Casimir bounds for Cu₅Fe₃ as a pair of 4-rings joined by one bond

Sites 1, 5, 6, 7, 8 are Cu²⁺ (s = 1/2); sites 2, 3, 4 are Fe³⁺ (s = 5/2). H = Σ J Sᵢ·Sⱼ over 9 bonds (model values, cm⁻¹):
J = 30 on 5–6, 5–8, 6–7, 7–8
J = 20 on 1–2, 1–4, 2–3, 3–4
J = 10 on 1–5
Bound E₀, the lowest of its 6912 energies, by splitting H into solvable pieces.

Bounds are rounded outwards (lower ones down, upper ones up). Gaps, the slack and its shares come from the printed numbers.

If H is a sum of pieces, E₀ is at least the sum of their lowest eigenvalues. S(A) sums the spins on the sites A, so S(A)² = Σ s(s+1) + 2Σ Sᵢ·Sⱼ. Two such spins of sizes a and b, coupled to c (written a ⊗ b → c), have S(A)·S(B) = [c(c+1) − a(a+1) − b(b+1)]/2. Images are under the 4 symmetries generated by (2 4) and (6 8).

Minimizing each bond, E₀ ≥ −2×20×(1/2)×(5/2 + 1) − 10×(1/2)×(1/2 + 1) − 2×20×(5/2)×(5/2 + 1) − 4×30×(1/2)×(1/2 + 1) = −517.5. That would need S₃·S(2,4) = −2×8.75 = −17.5, below its minimum −15.

A star is a site with some of its neighbours. A linear program shares the couplings among stars:
  10 S₁·S(2,4,5) ≥ −10×(1/2)×(11/2 + 1) = −32.5
  10 S₁·S(2,4) ≥ −10×(1/2)×(5 + 1) = −30
  20 S₃·S(2,4) ≥ −20×(5/2)×(5 + 1) = −300
  30 S₆·S(5,7) ≥ −30×(1/2)×(1 + 1) = −30; likewise S₈·S(5,7)
Pairs in several pieces get their full J: 2×10 = 20 on 1–2 (and pairs equivalent by symmetry). So E₀ ≥ −32.5 − 30 − 300 − 2×30 = −422.5. Bicliques such as S(1,3)·S(2,4) gain nothing.

Any state's mean energy bounds E₀ from above. A collinear state with 2, 4, 5, 7 down satisfies every bond and gives −2×125 − 2×25 − 4×7.5 − 2.5 = −332.5. In a coupled state Sᵢ acts as gᵢS(A) (projection theorem), with g = 1 at first. Joining A to B adds the energy K times the product S(A)·S(B), where K = Σ J gᵢgⱼ over the bonds between them:
  Align S(1,3) to 3: g = 1/6 for s = 1/2 and 5/6 for s = 5/2.
  Align S(2,4) to 5: g = 1/2.
  Align S(5,7) to 1: g = 1/2.
  Align S(6,8) to 1: g = 1/2.
  S(5,7) with S(6,8), 1 ⊗ 1 → 0: product (0 − 2 − 2)/2 = −2, K = 4×30×(1/2)×(1/2) = 30, energy −60.
  S(1,3) with S(2,4), 3 ⊗ 5 → 2: product (6 − 12 − 30)/2 = −18, K = 2×20×(1/6)×(1/2) + 2×20×(1/2)×(5/6) = 20, energy −360.
So E₀ ≤ −60 − 360 = −420, with S = 2 carried by S(1,2,3,4).

method | certified E₀ | relative gap to −420.233
9 bonds | ≥ −517.50 | 23%
+ 14 stars | ≥ −422.50 | 0.54%
+ 2 bicliques | ≥ −422.50 | 0.54%
+ mixtures of S(A)², S(B)², S(A)·S(B) (0.2 s) | ≥ −422.50 | 0.54%
SDP, ⟨O†O⟩ ≥ 0 for O linear in the spins (17 moments, <0.1 s) | ≥ −549.97 | 31%
SDP, O quadratic (134 moments, 0.1 s) | ≥ −420.244 | 0.0026%
collinear | ≤ −332.50 | 21%
coupled | ≤ −420.00 | 0.055%
diagonalization (blocks ≤ 155, <0.1 s) | −420.234 to −420.233 | 0

Uncertified ⟨Sᵢ·Sⱼ⟩, averaged over images, in the ground state (coupled state in brackets): −1.50 (−1.50) on 1–2, −0.05 (0.00) on 1–5, −7.50 (−7.50) on 2–3, −0.50 (−0.50) on 5–6, −0.50 (−0.50) on 6–7. The last split's slack, −420.233 + 422.5 = 2.267, divides among its pieces by how far their means in that state (from unrounded correlations) exceed their minima:
piece | mean | minimum | share with images
10 S₁·S(2,4,5) | −30.43 | −32.5 | 91%
30 S₆·S(5,7) | −29.922 | −30 | 7%
10 S₁·S(2,4) | −29.958 | −30 | 2%
20 S₃·S(2,4) | −299.996 | −300 | <0.5%

Diagonalization finds S = 2 for the ground state. It puts other total spins, led by 3, above −391.14, so at least 29.093 cm⁻¹ higher.